Building the Kantorovich potential of four electrons on 8 sites of a face-centred cubic lattice

A finite lattice model has four electrons, at most one per site. With coordinates in units of 1/√2, the sites are A (1,1,0), B (1,0,1), C (0,1,1), D (2,1,1), E (1,2,1), F (0,0,2), G (2,0,2), H (1,1,2). The Coulomb pair energy 120/r is rounded to w = 120, 85, 69 at squared distances r² = 1, 2, 3. The mean occupations are ρ = A 0.4, B 0.8, C 0.4, D 0.8, E 0.2, F 0.2, G 0.8, H 0.4. A plan is a mixture of configurations (lists of occupied sites) with these means, and V is the least mean repulsion of any plan. No quantum state with these occupations has less.

The pair energies are
    B   C   D   E   F   G   H
A 120 120 120 120  69  69  85
B     120 120  85 120 120 120
C          85 120 120  69 120
D             120  69 120 120
E                  69  69 120
F                      85 120
G                         120

Given any potential u on the sites, call a configuration's repulsion minus its sum of u its net energy. If c is the lowest of the 70 net energies, averaging gives V ≥ c + Σ u_i ρ_i. Start from the Hartree potential Σ_{j≠i} w_ij ρ_j, rounded: u = A 367, B 377, C 363, D 360, E 377, F 357, G 326, H 418. The lowest is AEFG, with c = 481 − 367 − 377 − 357 − 326 = −946, so V ≥ −946 + 1456.4 = 510.4.

If every lowest configuration has at most k electrons in a set S, but ρ(S) > k, raising u on S by δ gains δ(ρ(S) − k), until a fuller configuration ties. Each step scans many sets for an S with a large gain. It lists the configurations that are lowest, then one that ties with them soonest and its present net energy. A site written twice counts double, and is raised by 2δ.
1. S = BDG has ρ = 2.4 but gets 1 from AEFG. BEFG has 2 there, at 548 − 377 − 377 − 357 − 326 = −889, so δ = 57. Now u = (367, 434, 363, 417, 377, 357, 383, 418), c = −1003, V ≥ 590.2.
2. S = BCDGH has ρ = 3.2 but gets at most 2 from AEFG, BEFG. BCDG has 4 there, at 634 − 434 − 363 − 417 − 383 = −963, so δ = 40/2 = 20. Now u = (367, 454, 383, 437, 377, 357, 403, 438), c = −1043, V ≥ 614.2.
3. S = ADH has ρ = 1.6 but gets at most 1 from BCDG, BEFG. ADFG has 2 there, at 532 − 367 − 437 − 357 − 403 = −1032, so δ = 11. Now u = (378, 454, 383, 448, 377, 357, 403, 449), c = −1054, V ≥ 620.8.
4. S = H has ρ = 0.4 but gets none from ADFG, BCDG. ABGH has 1 there, at 634 − 378 − 454 − 403 − 449 = −1050, so δ = 4. Now u = (378, 454, 383, 448, 377, 357, 403, 453), c = −1054, V ≥ 622.4.
5. S = DEH has ρ = 1.4 but gets 1 from ABGH, ADFG, BCDG. ADFH has 2 there, at 583 − 378 − 448 − 357 − 453 = −1053, so δ = 1. Now u = (378, 454, 383, 449, 378, 357, 403, 454), c = −1055, V ≥ 622.8.
6. S = ABDDEGH has ρ = 4.2 but gets 4 from ABGH, ADFG, ADFH, BCDG, BCDH, BDEF, BEGH, CDGH, DEFG. ABDH has 5 there, at 685 − 378 − 454 − 449 − 454 = −1050, so δ = 5. Now u = (383, 459, 383, 459, 383, 357, 408, 459), c = −1075, V ≥ 623.8.

The lowest configurations can now be mixed into ρ, and such a plan attains the bound:
probability | configuration | repulsion | sum of u
0.4 | BCDG | 120 + 120 + 120 + 85 + 69 + 120 = 634 | 1709
0.2 | ABGH | 120 + 69 + 85 + 120 + 120 + 120 = 634 | 1709
0.2 | ADFH | 120 + 69 + 85 + 69 + 120 + 120 = 583 | 1658
0.2 | BDEG | 120 + 85 + 120 + 120 + 120 + 69 = 634 | 1709
Hence V = 0.4·634 + 0.2·634 + 0.2·583 + 0.2·634 = 623.8, which is 104.32 below the mean field, Σ_{i<j} w_ij ρ_i ρ_j = 728.12. Relative to that 104.32, the gap was 109% initially, 32% after step 1, 2.9% after step 3 and 0.96% after step 5.

A state with this density exceeds V by its mean net energy above c. The next configurations are BDFH (10 above), BDGH (10 above), AFGH (16 above), BEFG (16 above), CDFG (16 above) and ABEG (25 above), which ties with six others. So any state with this density, quantum or classical, whose repulsion is at most 624.8 has at least 90% of its probability on the 13 lowest ones.